Charge transfer with three strictly correlated electrons on 5 sites of a square lattice

A finite lattice model has three electrons, at most one per site. The sites are A (1,0), B (0,2), C (4,0), D (4,1), E (5,1):

    A     C
          D E
  B

The Coulomb pair energy 120/r is rounded to w = 120, 85, 54, 40, 38, 29, 27, 24 at squared distances r² = 1, 2, 5, 9, 10, 17, 20, 26. For 0 ≤ x ≤ 0.6 the mean occupations are ρ = A 0.6, B 0.1 + x, C 0.9 − x, D 1 − x, E 0.4 + x. A plan is a mixture of configurations (lists of occupied sites) with these means, and V(x) is the least mean repulsion of any plan.

The pair energies are
   B  C   D   E
A 54 40  38  29
B    27  29  24
C       120  85
D           120

Lower bounds. For a potential u on the sites, let c be the least of repulsion minus summed u over the 10 configurations. Averaging over a plan gives V(x) ≥ c + Σ u_i ρ_i(x), a line of slope u_B + u_E − u_C − u_D. Each u below is optimal at the stated x, and a configuration that attains c is in brackets.
1. At x = 0, u = (22, 0, 160, 193, 149) has c = 198 − 375 = −177 (ACD) and Σuρ = 409.8 − 204x, so V ≥ 232.8 − 204x.
2. At x = 0.6, u = (14, 0, 43, 80, 66) has c = 121 − 94 = 27 (ABD) and Σuρ = 153.5 − 57x, so V ≥ 180.5 − 57x.
3. Lines 1 and 2 cross at x ≈ 0.36, where u = (18, 0, 73, 106, 66) has c = 121 − 124 = −3 (ABD) and Σuρ = 208.9 − 113x, so V ≥ 205.9 − 113x.
4. Lines 1 and 3 cross at x ≈ 0.30, where u = (18, 0, 156, 189, 149) has c = 154 − 323 = −169 (ACE) and Σuρ = 399.8 − 196x, so V ≥ 230.8 − 196x.
5. Lines 2 and 3 cross at x ≈ 0.45, where u = (18, 0, 47, 80, 66) has c = 121 − 98 = 23 (ABD) and Σuρ = 159.5 − 61x, so V ≥ 182.5 − 61x.

Upper bounds. At both ends, and wherever the highest line changes, a plan attains it:
x = 0: 0.5 ACD + 0.3 CDE + 0.1 ADE + 0.1 BCD costs 0.5·198 + 0.3·325 + 0.1·187 + 0.1·176 = 232.8.
Lines 1 and 4, x = 2/8 = 0.25: 0.35 ADE + 0.35 BCD + 0.25 ACE + 0.05 CDE costs 0.35·187 + 0.35·176 + 0.25·154 + 0.05·325 = 181.8.
Lines 4 and 3, x = 24.9/83 = 0.3: 0.4 ADE + 0.3 BCD + 0.2 ACE + 0.1 BCE costs 0.4·187 + 0.3·176 + 0.2·154 + 0.1·136 = 172.
Lines 3 and 5, x = 23.4/52 = 0.45: 0.4 ADE + 0.4 BCE + 0.15 ABD + 0.05 ACE costs 0.4·187 + 0.4·136 + 0.15·121 + 0.05·154 = 155.05.
Lines 5 and 2, x = 2/4 = 0.5: 0.4 ADE + 0.4 BCE + 0.1 ABD + 0.1 ABE costs 0.4·187 + 0.4·136 + 0.1·121 + 0.1·107 = 152.
x = 0.6: 0.3 ABE + 0.3 ADE + 0.3 BCE + 0.1 BDE costs 0.3·107 + 0.3·187 + 0.3·136 + 0.1·173 = 146.3.
Mixing neighbouring plans attains it in between, so V is exact throughout. Its greatest sag below its end-to-end chord is 17.55, and relative to that the largest gap was 31% with 2 lines, 2.1% with 3 and 1.1% with 4.

At a kink two potentials are optimal, so their difference stops a combination of counts n from fluctuating:
x | slope | in every optimal plan
0.25 | −204 → −196 | n(BE) = 1
0.3 | −196 → −113 | n(AB) = 1
0.45 | −113 → −61 | n(CD) = 1
0.5 | −61 → −57 | n(AC) = 1
For any bias b between −196 and −113, V(x) − bx is least at x = 0.3.